Casimir bounds for Cu₅Fe₂ as a pentagonal bipyramid

Sites 1…5 are Cu²⁺ (s = 1/2); sites 6, 7 are Fe³⁺ (s = 5/2). H = Σ J Sᵢ·Sⱼ over 15 bonds (model values, cm⁻¹):
J = 60 on 1–2, 1–5, 2–3, 3–4, 4–5
J = 40 on 1–6, 1–7, 2–6, 2–7, 3–6, 3–7, 4–6, 4–7, 5–6, 5–7
Bound E₀, the lowest of its 1152 energies, by splitting H into solvable pieces.

Bounds are rounded outwards (lower ones down, upper ones up). Gaps come from the printed bounds.

If H is a sum of pieces, E₀ is at least the sum of their lowest eigenvalues. S(A) sums the spins on the sites A, so S(A)² = Σ s(s+1) + 2Σ Sᵢ·Sⱼ. Two such spins of sizes a and b, coupled to c (written a ⊗ b → c), have S(A)·S(B) = [c(c+1) − a(a+1) − b(b+1)]/2. Images are under the 20 symmetries generated by (2 5)(3 4), (6 7) and (1 2 3 4 5).

Minimizing each bond, E₀ ≥ −5×60×(1/2)×(1/2 + 1) − 10×40×(1/2)×(5/2 + 1) = −925. That would need S₁·S(2,5,6,7) = −2×0.75 − 2×1.75 = −5, below its minimum −3.5.

A star is a site with some of its neighbours. A linear program shares the couplings among stars:
  20 S₁·S(2,5,6,7) ≥ −20×(1/2)×(6 + 1) = −70; likewise S₂·S(1,3,6,7), S₃·S(2,4,6,7), S₄·S(3,5,6,7) and S₅·S(1,4,6,7)
  10 S₁·S(2,6,7) ≥ −10×(1/2)×(11/2 + 1) = −32.5 [10 images]
Pairs in several pieces get their full J: 2×20 + 2×10 = 60 on 1–2; 20 + 2×10 = 40 on 1–6 (and pairs equivalent by symmetry). So E₀ ≥ −5×70 − 10×32.5 = −675. Triangles such as S(1,2,6)² gain nothing. Bicliques such as S(6,7)·S(1…5) gain nothing.

S(A)², S(B)² and S(A)·S(B) commute, so mixed pieces are solvable too, bonded or not:
  20 S(1,2)·S(6,7) + 30 S(1,2)² is least at 1 ⊗ 5 → 4: 20×(−6) + 30×2 = −60 [5 images]
Pairs in several pieces get their full J: 2×20 = 40 on 1–6 (and pairs equivalent by symmetry). Subtract the squares' s(s+1) terms, 300×0.75 = 225. So E₀ ≥ −5×60 − 225 = −525.

Any state's mean energy bounds E₀ from above. A collinear state with 6, 7 down frustrates 1–2, 1–5, 2–3, 3–4, 4–5 and gives −10×50 + 5×15 = −425. In a coupled state Sᵢ acts as gᵢS(A) (projection theorem), with g = 1 at first. Joining A to B adds the energy K times the product S(A)·S(B), where K = Σ J gᵢgⱼ over the bonds between them:
  Align S(1…5) to 5/2: g = 1/5, inner bonds 5×60×0.25 = 75.
  Align S(6,7) to 5: g = 1/2.
  S(1…5) with S(6,7), 5/2 ⊗ 5 → 5/2: product (8.75 − 8.75 − 30)/2 = −15, K = 10×40×(1/5)×(1/2) = 40, energy −600.
So E₀ ≤ 75 − 600 = −525, with S = 5/2.

method | certified E₀ | relative gap to −525.00
15 bonds | ≥ −925.00 | 76%
+ 107 stars | ≥ −675.00 | 29%
+ 10 triangles | ≥ −675.00 | 29%
+ 41 bicliques | ≥ −675.00 | 29%
5 pieces as above | ≥ −525.00 | 0
SDP, ⟨O†O⟩ ≥ 0 for O linear in the spins (4 moments, <0.1 s) | ≥ −799.70 | 52%
SDP, O quadratic (19 moments, <0.1 s) | ≥ −525.001 | <0.001%
collinear | ≤ −425.00 | 19%
coupled | ≤ −525.00 | 0

The bounds meet: E₀ = −525 cm⁻¹ exactly, and the coupled state minimizes every piece of the last split at once.